Ground-state bootstrap of two coupled Kerr oscillators with two- and three-photon driving

Bosonic modes a and b have, with no cut-off on the number of quanta,
  H = a†²a² − a†a − 2(a†² + a²) + 2b†²b² − b†b − 0.5(b†³ + b³) + (a†²b + b†a²).
Bound its lowest eigenvalue E₀ on both sides.

Bounds, including derived ones, are rounded outwards (lower ones down, upper ones up). Widths and growth factors come from the printed numbers, and keep two significant digits.

Means are taken in a ground state, averaged over a → −a and complex conjugation, so they are real. The equations of motion are
  [a, H] = 2a†a² + 2a†b − 4a† − a
  [b, H] = 4b†b² + a² − 1.5b†² − b
Stationarity, ⟨[O, H]⟩ = 0, gives
  O = b: 4⟨b†b²⟩ + ⟨a²⟩ − 1.5⟨b²⟩ − ⟨b⟩ = 0
  O = a²: 4⟨a†a³⟩ + 4⟨a†ab⟩ − 8⟨a†a⟩ + 2⟨b⟩ − 4 = 0
  O = b²: 8⟨b†b³⟩ + 2⟨a²b⟩ − 3⟨b†b²⟩ + 2⟨b²⟩ − 3⟨b⟩ = 0
  O = b³: 12⟨b†b⁴⟩ + 3⟨a²b²⟩ − 4.5⟨b†²b²⟩ + 9⟨b³⟩ − 9⟨b†b⟩ − 3 = 0
  O = b†a²: 4⟨a†b†a³⟩ − 4⟨b†²a²b⟩ − ⟨a†²a²⟩ + 1.5⟨a²b²⟩ + 4⟨a†b†ab⟩ + ⟨b†a²⟩ − 8⟨a†ab⟩ + 2⟨b†b⟩ − 4⟨b⟩ = 0
No operator lowers the ground energy, so ⟨O†[H, O]⟩ ≥ 0:
  O = a: −2⟨a†²a²⟩ − 2⟨b†a²⟩ + 4⟨a²⟩ + ⟨a†a⟩ ≥ 0
  O = a†: 2⟨a†²a²⟩ + 2⟨b†a²⟩ − 4⟨a²⟩ + 3⟨a†a⟩ − 1 ≥ 0
  O = b: −4⟨b†²b²⟩ − ⟨b†a²⟩ + 1.5⟨b³⟩ + ⟨b†b⟩ ≥ 0
  O = b†: 4⟨b†²b²⟩ + ⟨b†a²⟩ − 1.5⟨b³⟩ + 7⟨b†b⟩ − 1 ≥ 0
  O = a†a: −4⟨b†a²⟩ + 8⟨a²⟩ ≥ 0
  O = a†b: 2⟨a†²b†a²b⟩ − 4⟨a†b†²ab²⟩ − ⟨a†b†a³⟩ + 2⟨b†²a²b⟩ + 1.5⟨a†ab³⟩ − 4⟨b†a²b⟩ + 4⟨a†b†ab⟩ − 4⟨b†²b²⟩ − ⟨b†a²⟩ + 1.5⟨b³⟩ ≥ 0

For a short certificate, H equals −13.6 + v†Gv, where the positive pivots of G's Gaussian elimination show that it is a sum of squares:
  v = (b², a², b†b, a†a, b, b†, 1), G = [1.093, 0, 0, 0, 0.879, −0.5, 0.28; 0, 0.861, 0, 0, 1, 0, −2; 0, 0, 0.907, 0, −0.75, −0.129, −2.35; 0, 0, 0, 0.139, 0, 0, −0.5695; 0.879, 1, −0.75, 0, 2.53, −0.28, −0.11; −0.5, 0, −0.129, 0, −0.28, 0.263, 0.239; 0.28, −2, −2.35, −0.5695, −0.11, 0.239, 13.337], pivots ≈ 1.1, 0.86, 0.91, 0.14, 0.041, 0.010, 0.12
So E₀ ≥ −13.6.

By themselves, squares O†O with O above degree 2 add nothing, since their leading terms can't cancel. They count in the rows that impose both ⟨O†O⟩ ≥ 0 and ⟨O†[H, O]⟩ ≥ 0. The table has the least and greatest ⟨H⟩ that the constraints allow, for all O up to a degree, from exactly checked semidefinite duals. The width between them is relative to 1.59, the best upper bound's gain over the best coherent state, whose energy is about −10.712.

constraints | free moments | lower | upper | width | seconds
squares only | 21 | −12.68 | none | — | 0.04
both, degree 2 | 33 | −12.68 | −2.68 | 6.3 | 0.1
both, degree 3 | 73 | −12.359 | −11.64 | 0.45 | 0.5
both, degree 4 | 132 | −12.30623 | −12.3003 | 0.0037 | 5
both, degree 5 | 215 | −12.30579662 | −12.3040 | 0.0011 | 49

A trial state with 30 oscillator states a mode gives E₀ ≤ −12.30579652. With constraints left out at degree 4, each bound's distance from the opposite end of the best interval, [−12.30579662, −12.30579652], grows by the factor in brackets:

restriction | lower | upper
O above degree 2 only annihilates | −12.47 (×380) | −10.76 (×280)
O above degree 2 has at most one creation operator | −12.326 (×47) | −12.08 (×41)
no O above degree 2 mixes modes | −12.322 (×37) | −11.85 (×83)
⟨O†[H, O]⟩ ≥ 0 only to degree 3, stationarity kept | −12.3068 (×2.3) | −12.289 (×3.1)
⟨O†O⟩ only to degree 3 | −12.331 (×58) | −12.17 (×25)

With ⟨H⟩ at most the trial state's energy, the constraints bound other means, beside uncertified values.

mean of | certified at degree 4 | an optimum with squares only
a†a | [3.5998, 3.6012] | 3.70
b†b | [1.38773, 1.38794] | 1.53
a†²a² | [12.4923, 12.5012] | 12.45
a†² + a² | [6.9462, 6.9487] | 6.82
a†b†ab | [4.6654, 4.6678] | 5.38

The best coherent state, rounded to a = 1.8 − 0.2i and b = −0.8 + 0.7i, gives E₀ ≤ −10.689. The ratio ⟨a†²a²⟩/⟨a†a⟩² is in [0.9632, 0.9648], so the number distribution is narrower than Poisson's. The covariance of a†a and b†b is negative, in [−0.3329, −0.3277].